A local energy with a node for a well with an algebraic tail on the line

(a) A particle on the line has H = −d²/dx² + V with V = −12/(1 + x²)² (ħ²/2m = 1). E₀ < E₁ < … are its levels among even states. Bound the excited level E₁.
(b) As in (a), with V = −20/(1 + x²)².
(c) As in (a), with V = −36/(1 + x²)².

Bounds are rounded outwards (lower ones down, upper ones up). Gaps and percentages come from the rounded numbers as printed.

(a) Put y = 1/(1 + x²) ∈ (0, 1], so that y′ = −2xy², x² = 1/y − 1 and V = −12y².

Let ξ = P exp(−∫W dx) have one node in x > 0. States that vanish at ξ's node form a subspace of codimension one, on which Barta's argument works on each side, so E₁ ≥ inf U with U = Hξ/ξ = V + W′ − W² + (2WP′ − P″)/P. W is chosen to cancel the pole, and primes mean d/dx.

Take P = y − 5/6 and W = xy. Then
  2WP′ − P″ = 12y³ − 10y² = 12y²(y − 5/6)
  V + W′ − W² = −2y − 9y²
  U = 3y² − 2y
  U + 1/3 = 1/3 − 2y + 3y² = 3(y − 1/3)² ≥ 0
so E₁ ≥ −1/3 > −0.334.

Upper bound. The eigenvalues of H on any two-dimensional subspace, its Ritz values, lie above E₀ and E₁ in turn. Take φ = y^(2/3) and the orthogonal χ = (y − 5/8)φ. Matrix elements are taken as (g, Hh) = ∫(g′h′ + Vgh). Averaging over the normalized φ², ⟨yⁿ⁺¹⟩/⟨yⁿ⟩ = (6n + 5)/(2(3n + 4)), so ⟨y⟩ = 5/8, ⟨y²⟩ = 55/112, ⟨y³⟩ = 187/448 and ⟨y⁴⟩ = 4301/11648. Then
  (φ, Hφ) = ⟨16y/9 − 124y²/9⟩ = 10/9 − 1705/252 = −475/84
  (φ, Hχ) = ⟨−10y/9 + 235y²/18 − 148y³/9⟩ = −25/36 + 12925/2016 − 6919/1008 = −257/224
  (χ, Hχ) = ⟨25y/36 − 175y²/16 + 95y³/3 − 208y⁴/9⟩ = 125/288 − 1375/256 + 17765/1344 − 4301/504 = −453/1792
  ‖χ‖² = ⟨25/64 − 5y/4 + y²⟩ = 25/64 − 25/32 + 55/112 = 45/448
The Ritz values solve (E + 475/84)(E + 151/60) = 66049/5040, so E₀ ≤ −143/35 − √((659/420)² + 66049/5040) < −8.031 and E₁ ≤ −143/35 + √((659/420)² + 66049/5040) < −0.140.

So −0.334 ≤ E₁ ≤ −0.140, a gap of 2.5% of the spacing E₁ − E₀ (7.90). Numerically (uncertified) E₁ ≈ −0.1756. On the same scale the lower bound misses it by 2.0%, and the upper by 0.45%.

(b) Put y = 1/(1 + x²) ∈ (0, 1], so that y′ = −2xy², x² = 1/y − 1 and V = −20y².

Take P = y − 22/25 and W = 13xy/6. Then
  2WP′ − P″ = 50y³/3 − 44y²/3 = (50y²/3)(y − 22/25)
  V + W′ − W² = −247y/36 − 395y²/36
  U = 205y²/36 − 247y/36
  U + 83/40 = 83/40 − 247y/36 + 205y²/36 = (205/36)(y − 247/410)² + 49/5904 ≥ 0
so E₁ ≥ −83/40 = −2.075.

Upper bound. Take φ = y^(4/3) and the orthogonal χ = (y − 13/16)φ. Averaging over the normalized φ², ⟨yⁿ⁺¹⟩/⟨yⁿ⟩ = (6n + 13)/(2(3n + 8)), so ⟨y⟩ = 13/16, ⟨y²⟩ = 247/352, ⟨y³⟩ = 6175/9856 and ⟨y⁴⟩ = 191425/335104. Then
  (φ, Hφ) = ⟨64y/9 − 244y²/9⟩ = 52/9 − 15067/792 = −3497/264
  (φ, Hχ) = ⟨−52y/9 + 1241y²/36 − 292y³/9⟩ = −169/36 + 306527/12672 − 450775/22176 = −8203/9856
  (χ, Hχ) = ⟨169y/36 − 7319y²/192 + 149y³/2 − 376y⁴/9⟩ = 2197/576 − 1807793/67584 + 920075/19712 − 8996975/376992 = −332085/2680832
  ‖χ‖² = ⟨169/256 − 13y/8 + y²⟩ = 169/256 − 169/128 + 247/352 = 117/2816
The Ritz values solve (E + 3497/264)(E + 8515/2856) = 5176093/310464, so E₀ ≤ −10621/1309 − √((161239/31416)² + 5176093/310464) < −14.672 and E₁ ≤ −10621/1309 + √((161239/31416)² + 5176093/310464) < −1.555.

So −2.075 ≤ E₁ ≤ −1.555, a gap of 4.0% of the spacing E₁ − E₀ (13.1). Numerically (uncertified) E₁ ≈ −1.6071. On the same scale the lower bound misses it by 3.6%, and the upper by 0.40%.

(c) Put y = 1/(1 + x²) ∈ (0, 1], so that y′ = −2xy², x² = 1/y − 1 and V = −36y².

Take P = y − 23/25 and W = 17xy/4. Then
  2WP′ − P″ = 25y³ − 23y² = 25y²(y − 23/25)
  V + W′ − W² = −357y/16 − 151y²/16
  U = 249y²/16 − 357y/16
  U + 8 = 8 − 357y/16 + 249y²/16 = (249/16)(y − 119/166)² + 13/5312 ≥ 0
so E₁ ≥ −8.

Upper bound. Take φ = y^(5/2) and the orthogonal χ = (y − 9/10)φ. Averaging over the normalized φ², ⟨yⁿ⁺¹⟩/⟨yⁿ⟩ = (2n + 9)/(2(n + 5)), so ⟨y⟩ = 9/10, ⟨y²⟩ = 33/40, ⟨y³⟩ = 429/560 and ⟨y⁴⟩ = 1287/1792. Then
  (φ, Hφ) = ⟨25y − 61y²⟩ = 45/2 − 2013/40 = −1113/40
  (φ, Hχ) = ⟨−45y/2 + 899y²/10 − 71y³⟩ = −81/4 + 29667/400 − 30459/560 = −663/1400
  (χ, Hχ) = ⟨81y/4 − 11241y²/100 + 884y³/5 − 85y⁴⟩ = 729/40 − 370953/4000 + 94809/700 − 109395/1792 = −26463/224000
  ‖χ‖² = ⟨81/100 − 9y/5 + y²⟩ = 81/100 − 81/50 + 33/40 = 3/200
The Ritz values solve (E + 1113/40)(E + 8821/1120) = 146523/9800, so E₀ ≤ −7997/448 − √((22343/2240)² + 146523/9800) < −28.54 and E₁ ≤ −7997/448 + √((22343/2240)² + 146523/9800) < −7.15.

So −8.00 ≤ E₁ ≤ −7.15, a gap of 4.0% of the spacing E₁ − E₀ (21.3). Numerically (uncertified) E₁ ≈ −7.220. On the same scale the lower bound misses it by 3.7%, and the upper by 0.33%.